The lowest [3,1]S° level of four electrons on a many-valley donor of charge 6: Temple's bound with correlated Gaussians

In an isotropic effective-mass model, four electrons with spin and valley labels are bound to a fixed charge Z = 6. In the continuum and in effective hartree, H = Σᵢ(pᵢ²/2 − 6/rᵢ) + Σᵢ<ⱼ 1/rᵢⱼ. The sector [3,1]S° has an orbital function of Young symmetry [3,1] (three electrons can share an orbital, but not four), L = 0 and odd parity, with multiplets at E₁ ≤ E₂ ≤ …. Enclose E₁.

Bounds and ranges are rounded outwards (lower ends down, upper ends up), with c and η rounded up, and ρ − U down. The tables' gaps and shares come from the printed numbers.

Without repulsion [3,1]S° begins with 1s2p²3p at −29; 1s2p²4p at −28.125. With hydrogenic orbitals of charge ζ, the repulsion in 1s2p²3p [3,1]S° is, in Slater integrals, 2F⁰(1s,2p) + G¹(1s,2p)/3 + F⁰(1s,3p) + G¹(1s,3p)/3 + F⁰(2p,2p) − F²(2p,2p)/5 + 2F⁰(2p,3p) − 2F²(2p,3p)/5 − G⁰(2p,3p) + G²(2p,3p)/5 ≈ (118/243 + 112/6561 + 1783/16384 + 297/65536 + 93/512 − 9/512 + 0.18789 − 4044/390625 − 0.009909 + 0.002265)ζ ≤ 0.9500ζ. So E₁ ≤ (29/36)(ζ² − 12ζ) + 0.9500ζ, or −23.580 at ζ = 5.41. Temple's inequality needs a proved ρ ≤ E₂ above the trial energy U, and −28.125 falls 4.5 short of this one. Bazley's inequality 1/r₁₂ ≥ P(P r₁₂ P)⁻¹P gives solvable Hamiltonians below H, where P projects on pairs from a set of hydrogenic and compact Slater-type orbitals. All omitted orbitals of each l are lowered to the first of them (marked ≥) and feel no repulsion, so the lowest state that uses one is infinitely degenerate, and caps every bound.
orbitals | states | cap (core + omitted orbitals) | E₁ ≥ | E₂ ≥
no repulsion | – | – | −29 | −28.125
1s, 2p–4p | 9 | [1,1]P° + ≥3d, ≥3d at −25.342 | −25.342 | −25.342
1s, 2p–6p, 3d | 185 | [2,1]Pᵉ + ≥7p at −24.119 | −24.420 | −24.119
1s, 2p–6p, 3d + 2 compact | 414 | [2,1]Pᵉ + ≥7p at −23.997 | −24.291 | −23.997
1s, 2p–6p, 3d + 5 compact | 1302 | [2,1]Pᵉ + ≥7p at −23.893 | −24.170 | −23.893
1s, 2p–7p, 3d + 9 compact | 5220 | [2,1]Pᵉ + ≥8p at −23.785 | −24.144 | −23.838
1s, 2p–7p, 3d + 25 compact | 70464 | [2,1]Pᵉ + ≥8p at −23.767 | −24.120 | −23.818
We take ρ = −23.818.

Let ψ be a normalized sum of Gaussians exp(−Σ aᵢⱼ rᵢ·rⱼ) times u·(v × w), with u, v and w linear in the rᵢ, projected on [3,1]S°. Put U = ⟨H⟩, R = (H − U)ψ and σ = ‖R‖. No spectrum lies between E₁ and ρ, so ⟨(H − E₁)(H − ρ)⟩ ≥ 0, which is Temple's E₁ ≥ U − σ²/(ρ − U). Gaussians lack cusps, so it can pay to discount R at high momenta. Inserting a weight 1/(H + c) > 0 replaces σ² by (ρ + c)⟨R,(H + c)⁻¹R⟩. Split H into kinetic and potential energy, T + V. In this sector H ≥ −24.12, so a dilation gives 0.9T + V ≥ −24.12/0.9. Hence H + c ≥ 0.1(T + 4) for c = 27.2 ≥ 0.1 × 4 + 24.12/0.9. As (ρ + c)/0.1 ≤ 33.9, the weighted bound is E₁ ≥ U − 33.9η/(ρ − U), for any η ≥ ⟨R,(T + 4)⁻¹R⟩. In ball arithmetic, with gaps relative to a binding energy of about 0.634:
Gaussians | U | ρ − U | σ² | Temple | η | weighted | its gap | seconds
1 | −20.99 | not positive | 373 | no bound | 2.60 | no bound | – | 0.08
8 | −23.968 | 0.150 | 183 | −1244 | 0.0875 | −43.8 | 3100% | 0.9
30 | −24.0903 | 0.272 | 62.7 | −255 | 0.00737 | −25.009 | 145% | 7.2
80 | −24.1014 | 0.283 | 25.4 | −113.9 | 0.00136 | −24.265 | 26% | 35
200 | −24.10284 | 0.284 | 10.9 | −62.5 | 1.56×10⁻⁴ | −24.1215 | 2.9% | 200
450 | −24.102994 | 0.284 | 3.66 | −37.0 | 1.99×10⁻⁵ | −24.10537 | 0.37% | 1200

To get η, use 1/(T + 4) ≤ 2.61 Σ t·exp(−tT) over t = 0.1, 0.01, …. For three of the bases, here is ⟨R,exp(−tT)R⟩ with its rounded share of the sum. At all smaller t it's replaced by σ².
t | eight Gaussians | 80 Gaussians | 450 Gaussians
0.1 | 0.0629 (19%) | 7.33×10⁻⁴ (14%) | 1.10×10⁻⁵ (14%)
0.01 | 1.23 (37%) | 0.0179 (34%) | 2.72×10⁻⁴ (36%)
0.001 | 7.78 (23%) | 0.140 (27%) | 0.00189 (25%)
10⁻⁴ | 51.0 (15%) | 0.718 (14%) | 0.00903 (12%)
10⁻⁵ | – | 2.70 (5.2%) | 0.0420 (5.5%)
10⁻⁶ | – | – | 0.157 (2.1%)
the rest | 183 (6.1%) | 25.4 (5.4%) | 3.66 (5.4%)

The last bound loses 33.9 × 1.99×10⁻⁵/0.284 = 0.00238, where Temple's loses 3.66/0.284 = 12.9. Down the ladder the residual's effective kinetic energy σ²/η runs 140, 2100, 8500, 19000, 70000, 180000, against ⟨T⟩ ≈ 24.1. The earlier U lie 1.2, 1.5, 1.7, 1.2 and 0.99 times their η above the last U, whereas the bound has to allow for an error of 119η. The weighted bound first beats the comparison's −24.120 at 450 Gaussians. With ρ = −28.125, −25.342 or −24.119 there would be no bound. Choosing the share of T and c afresh, the last gap would be 0.95% with ρ = −23.997, 0.50% with ρ = −23.893, 0.40% with ρ = −23.838 and 0.35% if ρ reached −23.799, a separate upper bound on E₂.

Thus −24.10537 ≤ E₁ ≤ −24.102994, with the lower bound from the weighted column at 450 Gaussians. Only a core of unnatural parity couples with a free electron to S°. The [3,1]S° continuum starts at the lowest [2,1]Pᵉ level of three electrons, which a separate calculation puts in [−23.4693, −23.4691]. So E₁ is bound by 0.6336 to 0.6363. By Eckart, at most (U − E₁)/(ρ − E₁) ≤ 0.00238/0.287 ≤ 0.0083 of ψ's weight is in other levels. Uncertified, ψ has ⟨rᵢ⟩ = 1.444, ⟨rᵢⱼ⟩ = 2.393, ⟨1/rᵢ⟩ = 2.1792 and ⟨1/rᵢⱼ⟩ = 0.6827, so ⟨V⟩ = −24 × 2.1792 + 6 × 0.6827 ≈ −48.20.

The same method at other charges:
Z | ρ without repulsion | ρ with Bazley's | Gaussians | U | η | weighted
4 | −12.5 | −9.8564 | 450 | −9.891956 | 1.72×10⁻⁵ | −9.89942
10 | −78.125 | −70.51 | 450 | −71.859517 | 2.46×10⁻⁵ | −71.86200
18 | −253.125 | −238.90 | 450 | −244.704731 | 4.42×10⁻⁵ | −244.70754